Raising a lower bound a few operators at a time: one C–O π bond and one Fe–C σ bond of Fe(CO)₆ with its C12–O13 bond stretched to 1.60 Å

Fe(CO)₆, octahedral at the metal, with its C12–O13 bond stretched from 1.15 to 1.60 Å. Bond lengths in Å: Fe–C12 1.84. We keep 4 electrons in 4 atom-centred combinations of RHF/6-31G orbitals, and freeze the other 106. They are 1 = dz²(Fe→C12), 2 = s(C12), 3 = px(C12), 4 = px(O13).

Let a_p and b_p remove an up and a down electron from orbital p, and E_pq = a_p†a_q + b_p†b_q. Then H = Σ h_pq E_pq + ½ Σ (pq|rs) (E_pq E_rs − δ_qr E_ps) is defined by these rounded integrals, with h_pq = h_qp and (pq|rs) = (qp|rs) = (rs|pq). Any others are set to zero. That can drop small repulsion integrals, apart from their mean field, which we add to h. With that and the rounding, this H is only a model of the active space. Energies are in millihartree.
h11 = −843, h22 = −1819, h33 = −1498, h44 = −1506, h12 = −318, h34 = −50
(11|11) = 720, (11|22) = 356, (11|33) = 291, (11|44) = 165, (22|22) = 643, (22|33) = 557, (22|44) = 249, (33|33) = 605, (33|44) = 300, (44|44) = 763
(12|12) = 16, (13|13) = 3, (23|23) = 94, (34|34) = 3
(11|12) = −46, (11|34) = −7, (22|12) = 26, (22|34) = −17, (33|12) = 23, (33|34) = −13, (44|12) = 13, (44|34) = −13
(13|23) = 9, (14|23) = 2, (23|24) = −5

E₀ is the lowest energy of this finite-basis H for N↑ = 2 up and N↓ = 2 down electrons. Write u_p = a_p†a_p and d_p = b_p†b_p for the occupations. ⟨H⟩ is linear in the moments, the expectation values of normal-ordered products, which make up the reduced density matrices (RDMs). As H is real, we can take the state to be real, so that a product and its adjoint have the same moment. We also average every state over exchanging up and down, so that ⟨d1⟩ = ⟨u1⟩ and so on. Minimizing ⟨H⟩ over all values of the moments that meet a chosen set of necessary conditions is a semidefinite program, and gives a lower bound (the variational 2-RDM method, or bootstrap).

The N-representability conditions that we impose are:
- Sum rules: ⟨(N↑ − 2)X⟩ = ⟨(N↓ − 2)X⟩ = 0, where X is 1, a_p†a_q or b_p†b_q.
- Box bounds: a product of occupations has a moment between 0 and 1, and any other moment is within ±0.5.
- ⟨A†A⟩ ≥ 0 for each single operator A that is a product of one or two creators or annihilators.
- The square O†O has ⟨O†O⟩ ≥ 0 for every real combination O of the operators in a chosen basis, so that their moment matrix ⟨A†B⟩ is positive semidefinite. It has a block for each way of changing N↑ and N↓, up to exchanging them: a†a (with b†b and 1), a†b, aa, ba, a†a†, a†b†, a and a†. Complete blocks give the P (pair), Q (hole pair) and G (particle–hole) conditions.

This H is small enough to diagonalize, so we do that first. To make a trial state, we take the main kets of the exact lowest state, and optimize and round their amplitudes. This trial state, which we don't normalize, gives an upper bound. In its kets, pq creates the singlet pair a_p†b_q† + a_q†b_p†, and pp creates a_p†b_p†.
ψ = 100|22 44⟩ + 62|22 34⟩ + 41|12 44⟩ + 31|12 34⟩ + 14|11 44⟩ + 11|11 34⟩ + 11|22 33⟩ − 9|33 44⟩ + 6|12 33⟩ + 2|11 33⟩ + 2|14 23⟩
Its energy is U ≈ −4589.257. The orbitals hold 0.31, 1.68, 0.48 and 1.53 electrons. By the gap we mean U minus the lower bound, and by a gain or loss a rise or fall of the lower bound. We also solve with complete blocks beforehand, and use that bound and E₀ to judge our progress and decide when to stop.

We start with these operators in the basis:
Complete blocks: aa, a†a†
The bound is then −5144.

At each step we look for single operators or small groups that would rule out the current minimizer, and shortlist them, mainly by cheap estimates that use ψ. We try each candidate by solving again, and keep the one that raises the bound most per operator. Those that we show or work through are picked afterwards: the winner, and a sample that favours large gains and violations. Choices are made before rounding, and ties or very near ties are broken arbitrarily. Gains, losses and computed bounds follow from the rounded gaps, so a very small gain or loss shows as zero. Moments, matrix entries, weights and other diagnostics are each rounded from unrounded values, so they can disagree in the last digits, or show as zero when small. Numbers are computed in floating point unless they are called proved. Proved bounds are rounded outwards, and the windows between them come from the printed numbers. By the minimizer we mean the optimal moments, taken near their analytic centre if they aren't unique.

The dual solution is a certificate: it writes ⟨H⟩ as the bound plus nonnegative terms, such as weighted squares. A term's slack is its value in ψ, so the slacks add up to the gap and show where the bound, or ψ, falls short. In a tight certificate, an operator's square can therefore have a large weight only if the operator nearly annihilates ψ. A certificate's split into squares isn't unique, so squares that we quote in different places can come from different splits. In tables, O combines the new operators, and perhaps some already in the basis, so that its square has a negative average at the minimizer.

Step 1. The gap is 555. We try 22 candidates, and show 6.
Slack in each block or other part of the certificate, leaving out any that rounds to zero: box bounds 466, single operators 53, aa 18, a†a† 18.
Terms with most slack, taking at most one from each block: 276(0.5 − ⟨d1a1†a2⟩) has 124; 188(0.5 + ⟨a2†b3†b2a3⟩) has 93; 188(0.5 + ⟨a2†b2†b3a3⟩) has 87.
The off-diagonal moments that lower the minimizer's energy most, relative to ψ, are ⟨a2†b3†b2a3⟩ = −0.5 (0.00 in ψ; coefficient 188 in ⟨H⟩, counting every term with this moment), ⟨a1†a2⟩ = 0.43 (0.36 in ψ; coefficient −1272 in ⟨H⟩) and ⟨a2†b2†b3a3⟩ = −0.5 (−0.04 in ψ; coefficient 188 in ⟨H⟩).
add | O | ⟨O†O⟩ | in ψ | gain
u1, a1†a2, b2†b1 | u1 − b2†b1 − 0.7 a1†a2 | −1.4 | 0.28 | 90
a1†b1, a2†b1 | a2†b1 + 0.8 a1†b1 | −0.64 | 0.028 | 101
b1a1, b2a1 | b1a1 − 0.8 b2a1 | −0.64 | 0.028 | 135
b1a1, b1a2 | b1a1 − 0.8 b1a2 | −0.64 | 0.028 | 135
a1†b2†, a2†b2† | a2†b2† + 0.9 a1†b2† | −1.5 | 0.05 | 13
a2†b3†, a3†b2† | a2†b3† + a3†b2† | −1.0 | 0.21 | 80
We keep b1a1 and b2a1. The operator b2a1 − 2.3 b1a1 takes an electron from the antibonding combination of s(C12) and dz²(Fe→C12), φ2 − 2.3φ1 (where φ_p is orbital p), which holds only 0.002 down electrons. So its square averages to only 0.0049 in ψ, against 0.14 for b2a1 alone. The new certificate has b2a1 in the square of b1a1 − 0.22 b2a1, with weight 646.

Step 2. The gap is 420. We try 22 candidates, and show 7.
(a) The minimizer has ⟨a1†b1†b3a3⟩ = −0.5 (0.00 in ψ; coefficient 6 in ⟨H⟩), ⟨a1†b1†b2a2⟩ = −0.5 (0.11 in ψ; coefficient 32 in ⟨H⟩), ⟨a2†b2†b3a3⟩ = −0.5 (−0.04 in ψ; coefficient 188 in ⟨H⟩), ⟨u1d1⟩ = 0.01, ⟨u2d2⟩ = 0.50 and ⟨u3d3⟩ = 0. For O = b1a1 + b3a3 + 0.7 b2a2,
⟨O†O⟩ = ⟨u1d1⟩ + ⟨u3d3⟩ + 0.49⟨u2d2⟩ + 2⟨a1†b1†b3a3⟩ + 1.4⟨a1†b1†b2a2⟩ + 1.4⟨a2†b2†b3a3⟩ = 0.01 + 0.00 + 0.25 − 1.00 − 0.70 − 0.70 = −2.14, against 0.47 in ψ.
Adding b2a2 and b3a3 would constrain ⟨a2†b2†b3a3⟩, ⟨a1†b1†b2a2⟩, ⟨a1†b2†b3a3⟩ and ⟨a1†b1†b3a3⟩, whose box-bound terms have slack 87 + 20 + 17 + 3 = 127. They gain 106, and separately they gain 14 and 20.
(b) The minimizer has ⟨a2†b3†b2a3⟩ = −0.5 (0.00 in ψ; coefficient 188 in ⟨H⟩), ⟨u2⟩ = 0.75, ⟨u3⟩ = 0.38 and ⟨u2d3⟩ = 0.13. For O = a2†b3† + a3†b2†,
⟨O†O⟩ = 2[1 − ⟨u2⟩ − ⟨u3⟩ + ⟨u2d3⟩] + 2⟨a2†b3†b2a3⟩ = 0.00 − 1.00 = −1.00, against 0.21 in ψ.
Adding a2†b3† and a3†b2† would constrain ⟨a2†b3†b2a3⟩, whose box-bound term has slack 93. They gain 88.
Gains from other candidates: a2†a3 and b2†b3 → 69; a1†b4 and a2†b4 → 25; b1a2 → 16; b3a3 → 20; a2†b2† and a3†b3† → 77.
We keep b2a2 and b3a3. The new certificate has b2a2 in the square of b3a3 + 0.53 b2a2 + 0.17 b1a1 + 0.06 b2a1, with weight 178, and its cross terms with b2a2 supply all of the coefficient 188 of ⟨a2†b2†b3a3⟩ in ⟨H⟩.

Step 3. The gap is 314. We try 22 candidates, and show 8.
Slack by part: box bounds 196, single operators 48, aa 16, ba 38, a†a† 16.
Off the diagonal, the energy is lowered most by ⟨a2†b3†b2a3⟩ = −0.5 (0.00 in ψ; coefficient 188 in ⟨H⟩), ⟨a1†a2⟩ = 0.42 (0.36 in ψ; coefficient −1272 in ⟨H⟩), ⟨d2a1†a2⟩ = −0.23 (0.31 in ψ; coefficient 104 in ⟨H⟩) and ⟨a2†b2†b3a3⟩ = −0.26 (−0.04 in ψ; coefficient 188 in ⟨H⟩).
The minimizer has ⟨a3†b3†b4a4⟩ = −0.5 (0.06 in ψ; coefficient 6 in ⟨H⟩), ⟨d3a3†a4⟩ = 0.48 (0.04 in ψ; coefficient −52 in ⟨H⟩), ⟨u3d3⟩ = 0.13, ⟨u3d4⟩ = 0.32, ⟨u4d4⟩ = 0.26 and ⟨d4a3†a4⟩ = 0.48. For O = b3a3 − 0.9 b4a3 + 0.9 b4a4,
⟨O†O⟩ = ⟨u3d3⟩ + 0.81⟨u3d4⟩ + 0.81⟨u4d4⟩ − 1.8⟨d3a3†a4⟩ + 1.8⟨a3†b3†b4a4⟩ − 1.62⟨d4a3†a4⟩ = 0.13 + 0.26 + 0.21 − 0.86 − 0.90 − 0.78 = −1.94, against 0.11 in ψ.
Adding b4a3 and b4a4 would constrain ⟨a2†b2†b4a3⟩ and ⟨a3†b3†b4a4⟩, whose box-bound terms have slack 10 + 3 = 13. They gain 23, and separately they gain 17 and 1.
Other candidates:
add | O | ⟨O†O⟩ | in ψ | gain
a2†a3, b2†b3 | a2†a3 + b2†b3 | −0.81 | 0.077 | 72
a1†b4, a2†b4 | a2†b4 + 0.6 a1†b4 | −0.39 | 0.028 | 19
a2†b1, a3†b3 | a2†b1 − 0.8 a3†b3 | −0.64 | 0.17 | 16
b1a2 | b2a1 + b1a2 | −0.55 | 0.55 | 16
b4a3 | b3a3 − b4a3 + 0.7 b2a2 | −1.3 | 0.42 | 17
b4a3, b3a4 | b3a3 − 0.9 b4a3 − 0.9 b3a4 | −1.9 | 0.60 | 24
a2†b3†, a3†b2† | a2†b3† + a3†b2† | −1.0 | 0.21 | 90
We keep a2†b3† and a3†b2†. The new certificate has a2†b3† in the square of a2†b3† + a3†b2†, with weight 94, and its cross terms with a2†b3† supply all of the coefficient 188 of ⟨a2†b3†b2a3⟩ in ⟨H⟩.

Step 4. The gap is 223.9. We try 22 candidates, and show 9.
Terms with most slack: the square of b3a3 + 0.52 b2a2 + 0.43 b1a1 + … with weight 174 has 37; the square of a2†b4 with weight 194 has 22.
Off the diagonal, the energy is lowered most by ⟨a1†a2⟩ = 0.42 (0.36 in ψ; coefficient −1272 in ⟨H⟩), ⟨d2a1†a2⟩ = −0.17 (0.31 in ψ; coefficient 104 in ⟨H⟩) and ⟨a2†b2†b3a3⟩ = −0.25 (−0.04 in ψ; coefficient 188 in ⟨H⟩).
The minimizer has ⟨a1†b2†b1a2⟩ = −0.5 (0.14 in ψ; coefficient 32 in ⟨H⟩), ⟨u1⟩ = 0.23, ⟨u2⟩ = 0.77, ⟨u1d1⟩ = 0.01, ⟨u1d2⟩ = 0.06, ⟨a1†a2⟩ = 0.42 and ⟨d1a1†a2⟩ = 0.02. For O = a1†b2† + a2†b1† + 0.6 a1†b1†,
⟨O†O⟩ = 2[1 − ⟨u1⟩ − ⟨u2⟩ + ⟨u1d2⟩] + 0.36[1 − 2⟨u1⟩ + ⟨u1d1⟩] + 2⟨a1†b2†b1a2⟩ + 2.4[⟨d1a1†a2⟩ − ⟨a1†a2⟩] = 0.12 + 0.20 − 1.00 − 0.96 = −1.64, against 0.07 in ψ.
Adding a1†b1†, a1†b2† and a2†b1† would constrain ⟨a1†b2†b1a2⟩, whose box-bound term has slack 20. They gain 25.5, though none of them helps alone.
Other candidates:
add | O | ⟨O†O⟩ | in ψ | gain
a1†a3, b2†b3 | b2†b3 + 0.8 a1†a3 | −0.53 | 0.18 | 11.9
a2†a1, b2†b1 | a2†a1 + b2†b1 | −0.53 | 0.59 | 8.4
a2†a3, b1†b3 | a2†a3 + 0.8 b1†b3 | −0.53 | 0.18 | 11.9
b4a3 | b3a3 − b4a3 | −0.71 | 0.16 | 18.6
b4a3, b3a4 | b3a3 − b4a3 − b3a4 | −2.5 | 0.76 | 25.8
b4a3, b4a4 | b3a3 − b4a3 + 0.9 b4a4 | −2.3 | 0.08 | 27.4
b3a4 | b3a4 + 0.8 b2a1 − 0.7 b3a3 | −1.3 | 0.30 | 21.9
a3†b1† | a2†b3† + 0.7 a3†b1† | −0.25 | 0.44 | 13.5
We keep b3a4, which takes a pair from px(C12) and px(O13).

Step 5. The gap is 202.0. We try 22 candidates, and show 7.
The minimizer has ⟨a3†b3†b4a4⟩ = −0.5 (0.06 in ψ; coefficient 6 in ⟨H⟩), ⟨u3d3⟩ = 0.11 and ⟨u4d4⟩ = 0.26. For O = b3a3 + 0.9 b4a4,
⟨O†O⟩ = ⟨u3d3⟩ + 0.81⟨u4d4⟩ + 1.8⟨a3†b3†b4a4⟩ = 0.11 + 0.21 − 0.90 = −0.58, against 0.56 in ψ.
Adding b4a4 would constrain ⟨d4a3†a4⟩ and ⟨a3†b3†b4a4⟩, whose box-bound terms have slack 4 + 3 = 7. It gains 7.8.
Other candidates:
add | O | ⟨O†O⟩ | in ψ | gain
a1†a3, b2†b3 | b2†b3 + 0.8 a1†a3 | −0.53 | 0.18 | 12.0
a2†a3, b1†b3 | a2†a3 + 0.8 b1†b3 | −0.53 | 0.18 | 12.0
b1a2 | b2a1 + b1a2 | −0.88 | 0.55 | 17.1
a1†b1†, a1†b2†, a2†b1† | a1†b2† + a2†b1† + 0.6 a1†b1† | −1.6 | 0.07 | 22.8
a1†b3† | a3†b2† + 0.7 a1†b3† | −0.25 | 0.44 | 13.4
a2†b4† | a3†b2† − 0.9 a2†b4† | −0.55 | 0.15 | 10.1
We keep b1a2, which takes a pair from dz²(Fe→C12) and s(C12). The operator b1a2 − 2.3 b1a1 takes an electron from the antibonding combination of s(C12) and dz²(Fe→C12), φ2 − 2.3φ1, which holds only 0.002 up electrons. So its square averages to only 0.0049 in ψ, against 0.14 for b1a2 alone. The new certificate has b1a2 in the square of b1a1 − 0.23 b2a1 − 0.23 b1a2 − 0.16 b3a3 + …, with weight 298, and its cross terms with b1a2 supply all of the coefficient 32 of ⟨a1†b2†b1a2⟩ in ⟨H⟩.

Step 6. The gap is 184.9. We try 22 candidates, and show 8.
Slack by part: box bounds 63, single operators 30, aa 14, ba 43, a†a† 15, a†b† 20.
The minimizer has ⟨a2†b3†b2a4⟩ = 0.5 (0.00 in ψ; coefficient −20 in ⟨H⟩), ⟨u3⟩ = 0.37, ⟨u4⟩ = 0.63, ⟨u2u3⟩ = 0.27 and ⟨u2u4⟩ = 0.50. For O = a2†a4 − b2†b3,
⟨O†O⟩ = [⟨u4⟩ − ⟨u2u4⟩] + [⟨u3⟩ − ⟨u2u3⟩] − 2⟨a2†b3†b2a4⟩ = 0.13 + 0.10 − 1.00 = −0.77, against 0.17 in ψ.
Adding a2†a4 and b2†b3 gains 7.7.
Other candidates:
add | O | ⟨O†O⟩ | in ψ | gain
a1†a3, b2†b3 | b2†b3 + 0.8 a1†a3 | −0.53 | 0.18 | 12.0
a2†a3, b1†b3 | a2†a3 + 0.8 b1†b3 | −0.53 | 0.18 | 12.0
a1†b4, a2†b4 | a2†b4 + 0.7 a1†b4 | −0.50 | 0.059 | 24.3
b4a3 | b4a3 + b3a4 | −0.72 | 0.92 | 3.3
a1†b3† | a3†b2† + 0.7 a1†b3† | −0.24 | 0.44 | 14.3
a2†b4† | a3†b2† − 0.9 a2†b4† | −0.54 | 0.15 | 10.1
a4†b2† | a2†b3† − 0.9 a4†b2† | −0.54 | 0.15 | 10.1
We keep a1†b3†, which puts a pair into dz²(Fe→C12) and px(C12). The operator a1†b3† + 2.3 a2†b3† puts an electron into the bonding combination of dz²(Fe→C12) and s(C12), φ1 + 2.3φ2, which already holds 0.99 up electrons. So its square averages to only 0.0075 in ψ, against 0.65 for a1†b3† alone. The new certificate has a1†b3† in the square of a3†b2† + 0.88 a2†b3† + 0.17 a1†b3†, with weight 107, and its cross terms with a1†b3† supply all of the coefficient 36 of ⟨a1†b3†b2a3⟩ in ⟨H⟩.

If a square averages to −v at the minimizer, forcing it up to zero should raise the bound by about kv²/2, where k is its stiffness. A new operator often gains more than that, since it allows other squares too. One extra solve gives the stiffness of every square: 1/k = gᵀ(∇²Φ)⁻¹g, where g is the gradient of that average with respect to the independent moments, and Φ = −μ Σ log det is the interior-point solver's barrier, summed over the blocks and scalar inequalities, at the central path's point with μ = gap/200. These estimates can be a poor guide, so we leave them out at steps where box bounds account for much of the gap.

Step 7. The gap is 170.6. We try 22 candidates, and show 7.
The minimizer has ⟨a2†b3†b2a4⟩ = 0.5 (0.00 in ψ; coefficient −20 in ⟨H⟩), ⟨u3⟩ = 0.37, ⟨u4⟩ = 0.63, ⟨u2u3⟩ = 0.27, ⟨u2u4⟩ = 0.50, ⟨a3†a4⟩ = 0.48, ⟨u2a3†a4⟩ = 0.37 and ⟨a2†b3†b2a3⟩ = −0.16. For O = a2†a3 − 0.9 b2†b4 + 0.5 b2†b3,
⟨O†O⟩ = 1.25[⟨u3⟩ − ⟨u2u3⟩] + 0.81[⟨u4⟩ − ⟨u2u4⟩] − 1.8⟨a2†b3†b2a4⟩ + ⟨a2†b3†b2a3⟩ − 0.9[⟨a3†a4⟩ − ⟨u2a3†a4⟩] = 0.13 + 0.11 − 0.90 − 0.16 − 0.10 = −0.92, against 0.10 in ψ.
Adding a2†a3, b2†b3 and b2†b4 would give the enlarged matrix the lowest eigenvalue −0.46, whose eigenvector's square has stiffness 560, which suggests a gain of 59. They gain 13.0.
Other candidates:
add | lowest eigenvector of the enlarged matrix | eigenvalue −v | eigenvector's square in ψ | k | kv²/2 | gain
a2†a3, b2†b4 | 0.7 a2†a3 − 0.7 b2†b4 | −0.39 | 0.083 | 500 | 38 | 7.7
a1†b4, a2†b4 | 0.8 a2†b4 + 0.6 a1†b4 | −0.33 | 0.033 | 1200 | 65 | 23.2
b4a3 | 0.7 b4a3 + 0.7 b3a4 − 0.3 b2a2 + 0.1 b3a3 + … | −0.53 | 0.44 | 39 | 5.5 | 3.8
b4a4 | 0.6 b4a4 + 0.5 b3a3 − 0.5 b3a4 + 0.2 b2a2 + … | −0.52 | 0.088 | 38 | 5.1 | 9.1
a2†b1†, a2†b2† | 0.7 a2†b2† + 0.7 a2†b1† | −0.57 | 0.029 | 440 | 71 | 33.3
a2†b4† | 0.7 a3†b2† − 0.6 a2†b4† + 0.2 a2†b3† + 0.1 a1†b3† | −0.35 | 0.076 | 210 | 13 | 8.9
We keep a2†b1† and a2†b2†. The operator a2†b1† + 2.3 a2†b2† puts an electron into the bonding combination of dz²(Fe→C12) and s(C12), φ1 + 2.3φ2, which already holds 0.99 down electrons. So its square averages to only 0.025 in ψ, against 0.14 for a2†b1† alone. The new certificate has a2†b1† in the square of a2†b2† + 0.53 a2†b1†, with weight 218, and its cross terms with a2†b1† supply −230 of the coefficient −1272 of ⟨a1†a2⟩ in ⟨H⟩.

Step 8. The gap is 137.3. We try 22 candidates, and show 10.
Off the diagonal, the energy is lowered most by ⟨a1†a2⟩ = 0.41 (0.36 in ψ; coefficient −1272 in ⟨H⟩), ⟨a2†b2†b3a3⟩ = −0.33 (−0.04 in ψ; coefficient 188 in ⟨H⟩), ⟨a3†a4⟩ = 0.48 (0.39 in ψ; coefficient −200 in ⟨H⟩) and ⟨d2a3†a4⟩ = 0.5 (0.33 in ψ; coefficient −68 in ⟨H⟩).
The minimizer has ⟨a1†b3†b2a4⟩ = −0.5 (0.01 in ψ; coefficient 8 in ⟨H⟩), ⟨a2†b3†b2a4⟩ = 0.5 (0.00 in ψ; coefficient −20 in ⟨H⟩), ⟨d3a1†a2⟩ = 0.37 (0.09 in ψ; coefficient 92 in ⟨H⟩), ⟨u1d3⟩ = 0.15, ⟨u2d3⟩ = 0.14 and ⟨u2d4⟩ = 0.65. For O = b3a1 − b3a2 + 0.8 b2a4,
⟨O†O⟩ = ⟨u1d3⟩ + ⟨u2d3⟩ + 0.64⟨u2d4⟩ − 2⟨d3a1†a2⟩ + 1.6⟨a1†b3†b2a4⟩ − 1.6⟨a2†b3†b2a4⟩ = 0.15 + 0.14 + 0.42 − 0.74 − 0.80 − 0.80 = −1.63, against 0.49 in ψ.
Adding b3a1, b3a2 and b2a4 gains 34.3, though none of them helps alone.
Other candidates:
add | O | ⟨O†O⟩ | in ψ | gain
a2†b2, a4†b3 | a4†b3 + 0.9 a2†b2 | −0.66 | 0.13 | 7.3
a3†b3, a3†b4, a4†b4 | a3†b3 − 0.9 a3†b4 − 0.8 a4†b4 | −2.0 | 0.04 | 10.1
b4a3 | b4a3 + b3a4 − 0.7 b2a2 | −1.3 | 1.2 | 2.5
b4a4 | b3a3 + 0.9 b4a4 | −0.48 | 0.56 | 7.1
a2†b4† | a3†b2† − 0.8 a2†b4† | −0.66 | 0.14 | 9.5
a3†b3† | a2†b2† + 0.5 a3†b3† | −0.16 | 0.12 | 24.3
a3†b3†, a3†b4†, a4†b3† | a3†b3† + a3†b4† + a4†b3† | −2.8 | 0.05 | 38.6
a3†b4†, a4†b3† | a2†b2† − 0.9 a3†b4† − 0.9 a4†b3† | −1.8 | 0.68 | 2.3
a4†b2† | a2†b3† − 0.8 a4†b2† | −0.66 | 0.14 | 10.7
We keep a3†b3†, which puts a pair into px(C12).

Step 9. The gap is 113.0. We try 22 candidates, and show 11.
(a) The minimizer has ⟨a2†b3†b2a4⟩ = 0.5 (0.00 in ψ; coefficient −20 in ⟨H⟩), ⟨u2⟩ = 0.77, ⟨u3⟩ = 0.32, ⟨u4⟩ = 0.68, ⟨u2d3⟩ = 0.10 and ⟨u2d4⟩ = 0.66. For O = a3†b2† − 0.8 a2†b4†,
⟨O†O⟩ = [1 − ⟨u2⟩ − ⟨u3⟩ + ⟨u2d3⟩] + 0.64[1 − ⟨u2⟩ − ⟨u4⟩ + ⟨u2d4⟩] − 1.6⟨a2†b3†b2a4⟩ = 0.01 + 0.13 − 0.80 = −0.66, against 0.14 in ψ.
Adding a2†b4† gains 9.4.
(b) The minimizer has ⟨u2u3⟩ = 0.24 and ⟨u2u4⟩ = 0.54. For O = b2†b3 − 0.9 a2†a4,
⟨O†O⟩ = [⟨u3⟩ − ⟨u2u3⟩] + 0.81[⟨u4⟩ − ⟨u2u4⟩] − 1.8⟨a2†b3†b2a4⟩ = 0.08 + 0.11 − 0.90 = −0.71, against 0.14 in ψ.
Adding a2†a4 and b2†b3 gains 7.7.
(c) For O = a2†b3† − 0.8 a4†b2†,
⟨O†O⟩ = [1 − ⟨u2⟩ − ⟨u3⟩ + ⟨u2d3⟩] + 0.64[1 − ⟨u2⟩ − ⟨u4⟩ + ⟨u2d4⟩] − 1.6⟨a2†b3†b2a4⟩ = 0.01 + 0.13 − 0.80 = −0.66, against 0.14 in ψ.
Adding a4†b2† gains 10.4.
Gains from other candidates: a3†b2 and a4†b2 → 7.9; b3a1, b3a2 and b2a4 → 26.7; b4a2, b1a3 and b2a3 → 26.7; b4a3 → 4.5; b4a4 → 6.6; a3†b4† → 9.8; a4†b3† → 9.8; a4†b4† → 2.9.
We keep a4†b2†, which puts a pair into s(C12) and px(O13).

Steps 10 to 24, showing only what we keep:
step | gap | add | O | ⟨O†O⟩ | in ψ | gain
10 | 102.6 | a1†b3, a2†b3 | a1†b3 + 0.8 a2†b3 | −0.34 | 0.078 | 26.6
11 | 76.0 | a3†b4† | a2†b2† − 0.7 a3†b4† | −0.45 | 0.10 | 11.0
12 | 65.0 | b4a4 | b3a3 + 0.8 b4a4 | −0.51 | 0.46 | 7.8
13 | 57.2 | a4†b4† | a4†b4† − 0.8 a2†b2† | −0.18 | 0.027 | 17.4
14 | 39.8 | a4†b2 | a2†b3 + 0.6 a1†b3 + 0.4 a4†b2 | −0.037 | 0.016 | 6.5
15 | 33.3 | a4†b3† | a3†b4† + a4†b3† + 0.7 a3†b3† | −1.3 | 0.20 | 4.4
16 | 28.88 | a2†b1, a3†b3 | a2†b1 + 0.7 a3†b3 | −0.28 | 0.12 | 6.97
17 | 21.91 | a3†b2 | a4†b2 + 0.6 a3†b2 | −0.14 | 0.034 | 3.91
18 | 18.00 | a3†b4 | a2†b1 + 0.7 a3†b3 − 0.7 a3†b4 | −0.27 | 0.056 | 3.91
19 | 14.09 | a3†b1† | a2†b3† + a3†b2† + 0.9 a1†b3† + 0.9 a3†b1† | −0.44 | 0.32 | 2.89
20 | 11.20 | a2†b2 | a2†b1 − 0.3 a2†b2 + 0.2 a3†b3 | −0.019 | 0.0075 | 1.86
21 | 9.34 | a1†b2 | a2†b2 + 0.5 a1†b2 | −0.0084 | 0.0036 | 0.90
22 | 8.44 | a4†b1 | a4†b2 − 0.8 a4†b1 + 0.3 a3†b2 | −0.018 | 0.012 | 0.52
23 | 7.92 | a4†b3 | a2†b1 − 0.7 a4†b3 − 0.2 a2†b2 | −0.0094 | 0.0054 | 0.64
24 | 7.28 | a1†b1† | a4†b4† − 0.9 a2†b1† − 0.44 a1†b1† + 0.2 a4†b3† | −0.0081 | 0.0052 | 0.56

Step 25. The gap is 6.72. We try 18 candidates, and show 4.
Slack by part: a†b 1.0, aa 1.3, ba 1.2, a†a† 1.3, a†b† 1.9.
Terms with most slack: the square of a2†b2† + 0.85 a2†b1† − 0.71 a4†b4† + 0.41 a3†b4† + … with weight 186 has 1.0; the square of a3a1 − 0.64 a3a2 − 0.15 a4a1 + 0.06 a4a2 with weight 114 has 0.9; the square of a2†a4† + 0.64 a1†a4† + 0.15 a2†a3† + 0.06 a1†a3† with weight 114 has 0.9.
Gains from some candidates: a1†b4 → 0.03; a1†b4 and a2†b4 → 0.06; a1†b2† → 0.06; a4†b1† → 0.00.
A larger group can help where its members can't. So when progress is slow, we may also add many of a block's operators at once, and repeatedly drop those that the certificate needs least. Of the groups along the way that are small enough for one step (never over 14) and keep over 15% of the gain that the pruning starts with, we take the one that gains most per operator. Blocks that are hardly violated or lack fewer than four operators are left out. A dash means that the operators added gain too little to be worth pruning, or that pruning left no such group.
block | lowest eigenvalue if complete | missing operators | gain from all | group left by pruning | its gain | per operator
a†a | −0.12 | 33 | 5.75 | 1, u2, u3, b2†b1, d2, d3 | 2.98 | 0.50
a†b | −0.090 | 5 | 0.13 | – | – | –
ba | −0.092 | 9 | 0.08 | – | – | –
a†b† | −0.091 | 4 | 0.06 | – | – | –
We keep the constant, u2, u3, b2†b1, d2 and d3.

With 36 operators added, the bound is −4593.00 and the gap is 3.74. We stop here to keep the program small.

To judge what completing one block would gain, we can add up kv²/2 over the negative eigenvectors that it would have at the last minimizer:
block | lowest eigenvalue | Σ kv²/2 | gain
a†a | −0.13 | <0.01 | 2.77
a†b | −0.10 | <0.01 | 0.61
ba | −0.10 | 0.05 | 0.19
a†b† | −0.10 | 0.08 | 0.06
Completing every block, which gives all of P, Q and G, would leave a gap of 0.795. Adding the T1 and T2 conditions as well, ⟨O†O + OO†⟩ ≥ 0 for every cubic O, would leave 0.072.

To see which of the first 18 choices still matter, we take each out of the final basis in turn:
operators | gain when added | loss if removed now
b1a1, b2a1 | 135 | 28.1
b2a2, b3a3 | 106 | 3.94
a2†b3†, a3†b2† | 90 | 45.9
b3a4 | 21.9 | 1.81
b1a2 | 17.1 | 20.75
a1†b3† | 14.3 | 3.80
a2†b1†, a2†b2† | 33.3 | 8.82
a3†b3† | 24.3 | 3.39
a4†b2† | 10.4 | 0.97
a1†b3, a2†b3 | 26.6 | 0.83
a3†b4† | 11.0 | 4.75
b4a4 | 7.8 | 0.70
a4†b4† | 17.4 | 5.49
a4†b2 | 6.5 | 3.27
a4†b3† | 4.4 | 4.47
a2†b1, a3†b3 | 6.97 | 12.67
a3†b2 | 3.91 | 5.17
a3†b4 | 3.91 | 1.98

A cheaper search takes the candidate with the highest score per operator at each step, without trying the others. Let −v be the lowest eigenvalue that the candidate's block would have at the minimizer, and s the average in ψ of that eigenvector's square. From the same start, each score picks up to 13 operators, and stops sooner if it finds no candidate that fits. These are its picks, and the gap after each:
By the violation v: a1†b2†, a2†b1† and a2†b2† → 533; a3†b3† → 435; a3†b4† → 423; a1†b1† → 407; a4†b4† → 404; a1†b3†, a2†b3†, a3†b1† and a3†b2† → 258.8; a1†b4† → 244.1; a2†b4† → 160.6.
By the relative violation v/(v + s): b1a1 and b3a3 → 552; b2a1 → 400; b4a3 → 391; b4a4 → 383; b3a4 → 376; b2a2 → 283.4; b1a2 → 265.0; a2†b2† and a4†b4† → 261.6; a1†b2† → 251.9; a3†b4† → 221.4; a3†b3† → 208.7.
By their product v²/(v + s): a1†b2†, a2†b1† and a2†b2† → 533; a3†b3† → 435; a1†b3†, a2†b3†, a3†b1† and a3†b2† → 292.6; a1†b4† → 280.6; a3†b4† → 267.9; a4†b4† → 259.9; a2†b4† → 193.4; a1†b1† → 160.6.
The search above left 102.6 after 13 operators.

For a proof in whole numbers, we take the conditions that we chose, and leave out operators or split blocks wherever that loses little. We then search for whole numbers near their sum-of-squares certificate for 10⟨H⟩, by lattice reduction and simulated annealing. Each Gram matrix Z below is given by its lower triangle. It is positive semidefinite, since in Gaussian elimination no pivot is negative, and a zero pivot has only zeros beside it, and so Σ Z_AB ⟨A†B⟩ ≥ 0.

b2†b1: 3626
d2: −1719 815
1: 831 −394 191
u2: −557 264 −128 86
d3: −540 256 −124 83 81
u3: −462 219 −106 71 69 59
Pivots: 3626, 0.06, 0.52, 0.09, 0.27, 0

a4†b3: 1038
a2†b2: 892 990
a3†b3: −35 35 776
a3†b4: 128 57 −500 334
a1†b2: 444 479 67 −2 237
a2†b1: 2 −50 224 −137 0 118
Pivots: 1038, 223, 756, 0.51, 0.46, 1.6

a2†b3: 2121
a4†b2: 1188 688
a1†b3: 1067 598 537
a4†b1: −833 −494 −419 364
a3†b2: 246 143 124 −102 30
Pivots: 2121, 23, 0.22, 2.5, 0.008

b1a1: 5222
b3a3: 20 2534
b3a4: −330 −1311 1068
b1a2: −533 164 −347 334
b4a4: 161 549 −541 216 289
b2a1: −584 −193 9 160 25 131
b2a2: −251 217 81 −123 −79 −59 131
Pivots: 5222, 2534, 370, 34, 0.03, 3.6, 0.03

a3†a4†: 2877
a1†a2†: −40 2
Pivots: 2877, 1.4

a2†a3†: 1400
a1†a3†: 560 224
a2†a4†: −100 −40 10
Pivots: 1400, 0, 2.9

a4†b4†: 5517
a2†b2†: 79 3150
a2†b1†: −241 1922 1559
a3†b3†: −391 969 333 565
a3†b4†: 0 1154 629 435 460
a4†b3†: 421 −147 −486 221 30 431
a1†b1†: −161 411 431 10 116 −205 138
Pivots: 5517, 3149, 371, 24, 4.8, 0.19, 0.03

a2†b3†: 4376
a3†b2†: 975 1111
a1†b3†: 1766 378 713
a4†b2†: 849 −57 347 233
a3†b1†: 93 457 30 −102 215
Pivots: 4376, 894, 0.04, 0.15, 0.03

Sum rules: (N↑ − 2)(−11380 + 2919 u1 + 520 a1†a2 + 4589 u2 + 2617 u3 − 280 a3†a4 + 381 u4 + 1840 d1 − 468 b1†b2 + 3611 d2 + 3589 d3 − 280 b3†b4 + 1824 d4)
Subtract the averages of all these from 10⟨H⟩. For example, these coefficients of 10⟨H⟩ split as follows:
⟨a1†a2⟩: −12720 = −1776 (a†a) − 1088 (a†b) − 1120 (a†a†) − 9152 (a†b†) + 416 (sum rules)
⟨a3†a4⟩: −2000 = −1000 (a†b) + 200 (a†a†) − 2040 (a†b†) + 840 (sum rules)
⟨d1a1†a2⟩: −1840 = −2234 (ba) + 862 (a†b†) − 468 (sum rules)
⟨u4a1†a2⟩: 520 = 520 (sum rules)
⟨d2a1†a2⟩: 1040 = −1114 (a†a) − 858 (a†b) − 364 (ba) + 3844 (a†b†) − 468 (sum rules)
⟨d3a1†a2⟩: 920 = −924 (a†a) − 2134 (a†b) + 4446 (a†b†) − 468 (sum rules)
⟨d4a1†a2⟩: 520 = 988 (a†b) − 468 (sum rules)
⟨u2a3†a4⟩: −480 = −200 (a†a†) − 280 (sum rules)
⟨d2a3†a4⟩: −680 = −286 (a†b) − 114 (a†b†) − 280 (sum rules)
⟨d4a3†a4⟩: −520 = −1082 (ba) + 842 (a†b†) − 280 (sum rules)
The remainder is −45932 + 2916⟨u1u2⟩ + 65⟨u3u4⟩, which by the box bounds is at least −45932.
So E₀ ≥ −45932/10. The computed bound was −4593.00, so this shorter proof gives up 0.20.

With the trial state, we have proved −4593.20 ≤ E₀ ≤ −4589.25, a window of 3.95. Our earlier diagonalization gave E₀ ≈ −4589.33, so the lower bound is off by 3.87 and the upper by 0.08.